Bosons with frustrated hopping on the star lattice at filling 1/2

Each site of the infinite star lattice (the 3.12.12 tiling, whose triangles are joined by link bonds) holds any number of bosons, n = b†b. A site has 2 triangle bonds and 1 link bond.
H = Σ_triangle K_ij + 0.1 Σ_link K_ij + Σ u_i, with K_ij = b_i†b_j + h.c. and u = (5/2)n(n − 1).
Bound e, the lowest energy per site at mean density ⟨n⟩ = 1/2.

Bounds and percentage ranges are rounded outwards (lower ends down, upper ends up). Gaps and other percentages come from the printed numbers.

Anderson's bound writes H as a sum of overlapping cluster Hamiltonians h, each at least its lowest level. A chemical potential handles the density: replacing u by v = u + 0.3n shifts e by 0.15. Each h conserves N = Σ n, so small N can be diagonalized (levels at or near the minimum are rounded down, to certified floors). For the tail of large N, h is bounded by a sum of one-site floors, since ±K_ij ≤ n_i + n_j.
A triangle bond has h = K₁₂ + (10/21)(v₁ + v₂). On |0, 2⟩, |1, 1⟩, |2, 0⟩ it is [8/3, √2, 0; √2, 2/7, √2; 0, √2, 8/3]. For N = 0…2 the lowest levels are 0, −0.8572, −0.851. For whole n the floor is (25/21)n² − (43/21)n ≥ 2n − 10/3 on each end, so h ≥ 2N − 20/3, which is at least −0.6667 from N = 3 on.
A link bond has 0.1 times the h of a triangle bond.
So e ≥ −0.15 − 0.8572 + 1/2 × (−0.0858) ≥ −1.051.

Trial states bound e from above. The best Gutzwiller product of one-site states that was found has probabilities P(0), P(1), … ≈ 0.512, 0.476, 0.012, <0.001, … with |⟨b⟩| = 0.60; its phases are optimized over a 6-site cell. From its unrounded amplitudes, on-site energy 0.06 and hopping −0.397 give e ≤ −0.337. Products of clusters of 2 sites, holding 1/3 of the triangle bonds and 1/3 of the link bonds, give −0.375. Those of 3 sites, holding all the triangle bonds, give −0.404.

In the table, a cluster's bonds first have equal weights within a class, each with its share of its ends. Then each u, n and bond gets its own weight. The chemical potential is optimized for every entry. Sectors up to the listed N (lower for a row's smaller clusters) are certified one by one. A star is all the bonds at one site. A double star is a bond and every bond that touches it. A star's rim is the bonds among its tips. 'With all neighbours' adds every adjacent site, and all bonds among them. An asterisk means that the tail's floor is reached, so a higher N could do better. Gaps from the reweighted bounds to −0.404 are relative to T = 0.449, the size of the hopping energy in the cluster product.
clusters | sites | N ≤ | states in the largest sector | e ≥ (equal) | e ≥ (reweighted) | gap | seconds
bonds | 2, 2 | 24 | 25 | −1.051 | −1.051 | 144% | 0.2
pairs of adjacent bonds of one class + link bonds | 3, 2 | 5 | 21 | −0.897 | −0.893 | 109% | 0.09
triangles + link bonds | 3, 2 | 5 | 21 | −0.439 | −0.437 | 7.3% | 0.05
stars | 4 | 12 | 455 | −0.884 | −0.882* | 106% | 0.9
stars with their rims | 4 | 9 | 220 | −0.438 | −0.428* | 5.3% | 0.5
double stars | 5, 6 | 11 | 4368 | −0.809* | −0.424* | 4.5% | 40
triangles with all neighbours | 6 | 11 | 4368 | −0.880* | −0.425* | 4.7% | 31
bonds with all neighbours | 5, 6 | 11 | 4368 | −0.582* | −0.423* | 4.2% | 41

For the bonds with all neighbours, leaving the weights of n, of u or of the bonds unoptimized gives −0.423, −0.425 or −0.426. With all weights free, also making equivalent sites agree on every P(n) up to n = 4 gives −0.422. Thus −0.422 ≤ e ≤ −0.404, and the Gutzwiller bound is too high by 14% to 19% of T.

With the hopping scaled by s, using reweighted double stars:
s | e ≥ | Gutzwiller e ≤ | its largest |⟨b⟩|
1/4 | −0.096 | −0.072 | 0.53
1/2 | −0.199 (limited by the tail) | −0.153 | 0.55
3/4 | −0.309 (limited by the tail) | −0.241 | 0.58
5/4 | −0.543 (limited by the tail) | −0.440 | 0.62
3/2 | −0.666 (limited by the tail) | −0.548 | 0.63
2 | −0.967 (limited by the tail) | −0.776 | 0.65
As e is concave in s, the true hopping energy at s = 1 is at least (−0.666 + 0.404)/0.5 = −0.524 and at most (−0.404 + 0.096)/0.75 < −0.410.